Thermal correlation of the spin-½ XXZ model on the prismatic pentagonal lattice at T = 16

The infinite prismatic pentagonal lattice has sites A, B and C in each cell (x,y). The bonds are A–B, A–B(−1,0), A–C(0,−1), B–C, C–C(1,0) and their translates, where a bare letter means cell 0. Each site has Pauli matrices X, Y, Z, and H is the sum of XᵢXⱼ + YᵢYⱼ + 2 ZᵢZⱼ over bonds. Bound ⟨Z₁Z₂⟩, where spin 1 is on A and spin 2 is on B, in any equilibrium state at temperature T = 16 that has all of H's symmetries.

Bounds are rounded outwards (lower ones down, upper ones up), unless marked "about". Gaps come from the printed numbers.

In equilibrium no local operator a can lower the free energy, which gives the energy–entropy balance ⟨a†[H,a]⟩/T ≥ ⟨a†a⟩ ln(⟨a†a⟩/⟨aa†⟩). The right side is convex, and so at least its tangent (1 + t)⟨a†a⟩ − c⟨aa†⟩ whenever c ≥ eᵗ.

Number the nearby sites 3 = B(−1,0), 4 = C(0,−1), 5 = A(1,0), 6 = C. Then [H, X₁] = −2iZ₁Y₂ + 4iY₁Z₂ − 2iZ₁Y₃ + 4iY₁Z₃ − 2iZ₁Y₄ + 4iY₁Z₄ and [H, Z₁] = −2iY₁X₂ + 2iX₁Y₂ − 2iY₁X₃ + 2iX₁Y₃ − 2iY₁X₄ + 2iX₁Y₄, and so on. Symmetry, with complex conjugation, reduces the averages needed below to m₁ = ⟨Z₁Z₂⟩, m₂ = ⟨X₁X₂⟩, m₃ = ⟨X₁X₄⟩, m₄ = ⟨Z₁Z₄⟩, m₅ = ⟨X₂X₃⟩, m₆ = ⟨X₂X₄⟩, m₇ = ⟨Z₂Z₃⟩ and m₈ = ⟨Z₂Z₄⟩. Each inequality is scaled to whole numbers.

For a lower bound:
a = X₂ + X₁ + iY₁Z₂ + iZ₁Y₂ has ⟨a†a⟩ = 4 − 4m₁ + 8m₂, ⟨aa†⟩ = 4 + 4m₁ and ⟨a†[H,a]⟩ = 8 − 24m₁ − 16m₃ − 16m₄ − 16m₅ − 16m₆ + 16m₇ + 16m₈, and with t = 1, c = 11/4 gives 7 + 35m₁ − 32m₂ − 2m₃ − 2m₄ − 2m₅ − 2m₆ + 2m₇ + 2m₈ ≥ 0.
a = X₂ − X₁ − iY₁Z₂ + iZ₁Y₂ has ⟨a†a⟩ = 4 − 4m₁ − 8m₂, ⟨aa†⟩ = 4 + 4m₁ and ⟨a†[H,a]⟩ = 24 − 40m₁ − 64m₂ − 16m₃ − 16m₄ + 16m₅ + 16m₆ + 16m₇ + 16m₈, and with t = 1, c = 11/4 gives 9 + 33m₁ + 24m₂ − 2m₃ − 2m₄ + 2m₅ + 2m₆ + 2m₇ + 2m₈ ≥ 0.
The positive operator (1 − Z₂Z₄)(1 + Z₁Z₄) gives 1 − m₁ + m₄ − m₈ ≥ 0.
Added with weights 3, 4, 13, these make 70 + 224m₁ − 14m₃ − m₄ + 2m₅ + 2m₆ + 14m₇ + m₈ ≥ 0. As no m exceeds 1 in size, m₁ ≥ −13/28, about −0.464.

For an upper bound:
a = X₂ − X₁ + iY₁Z₂ − iZ₁Y₂ has ⟨a†a⟩ = 4 + 4m₁, ⟨aa†⟩ = 4 − 4m₁ − 8m₂ and ⟨a†[H,a]⟩ = −24 − 40m₁ − 16m₂ − 16m₃ − 16m₄ − 16m₇ − 16m₈, and with t = 1/4, c = 9/7 gives −19 − 177m₁ − 158m₂ − 14m₃ − 14m₄ − 14m₇ − 14m₈ ≥ 0.
a = X₂ + X₁ − iY₁Z₂ − iZ₁Y₂ has ⟨a†a⟩ = 4 + 4m₁, ⟨aa†⟩ = 4 − 4m₁ + 8m₂ and ⟨a†[H,a]⟩ = −8 − 24m₁ − 16m₂ − 16m₃ − 16m₄ − 16m₇ − 16m₈, and with t = 1/2, c = 5/3 gives 1 − 85m₁ + 74m₂ − 6m₃ − 6m₄ − 6m₇ − 6m₈ ≥ 0.
The positive operator (1 + Z₂Z₄)(1 + Z₁Z₄) gives 1 + m₁ + m₄ + m₈ ≥ 0.
The positive operator (1 + Z₂Z₃)(1 − Z₁Z₃) gives 1 − 2m₁ + m₇ ≥ 0.
Added with weights 6, 13, 157, 157, these make 213 − 2324m₁ + 14m₂ − 162m₃ − 5m₄ − 5m₇ − 5m₈ ≥ 0. As no m exceeds 1 in size, m₁ ≤ 101/581, about 0.174.

Imposing this for every a on k connected sites, at 12 equally spaced t up to ±0.6875, with stationarity and positive density matrices on k + 1 sites, is a semidefinite program. Gaps are relative to the size of a 14-site cluster's uncertified −0.13.
k | shapes of k sites | unknown averages | m₁ ≥ | m₁ ≤ | gap | time
1 | 2 | 6 | −1.000 | 0.804 | 1388% | 0.1 s
2 | 3 | 16 | −0.271 | −0.020 | 193% | 0.3 s
3 | 5 | 154 | −0.196 | −0.078 | 91% | 4 s

At k = 3, the range is [−1.000, 1.000] without the balance inequalities, [−0.474, −0.073] with only the negative t, [−0.196, −0.070] with only the positive t, and [−0.199, −0.076] with four t up to ±0.5625. Leaving out stationarity changes neither end by as much as 0.001. At other temperatures, with the t spaced to suit, it is [−0.035, −0.028] at T = 64, [−0.078, −0.051] at T = 32, [−0.497, −0.068] at T = 8 and [−0.833, 0.029] at T = 4.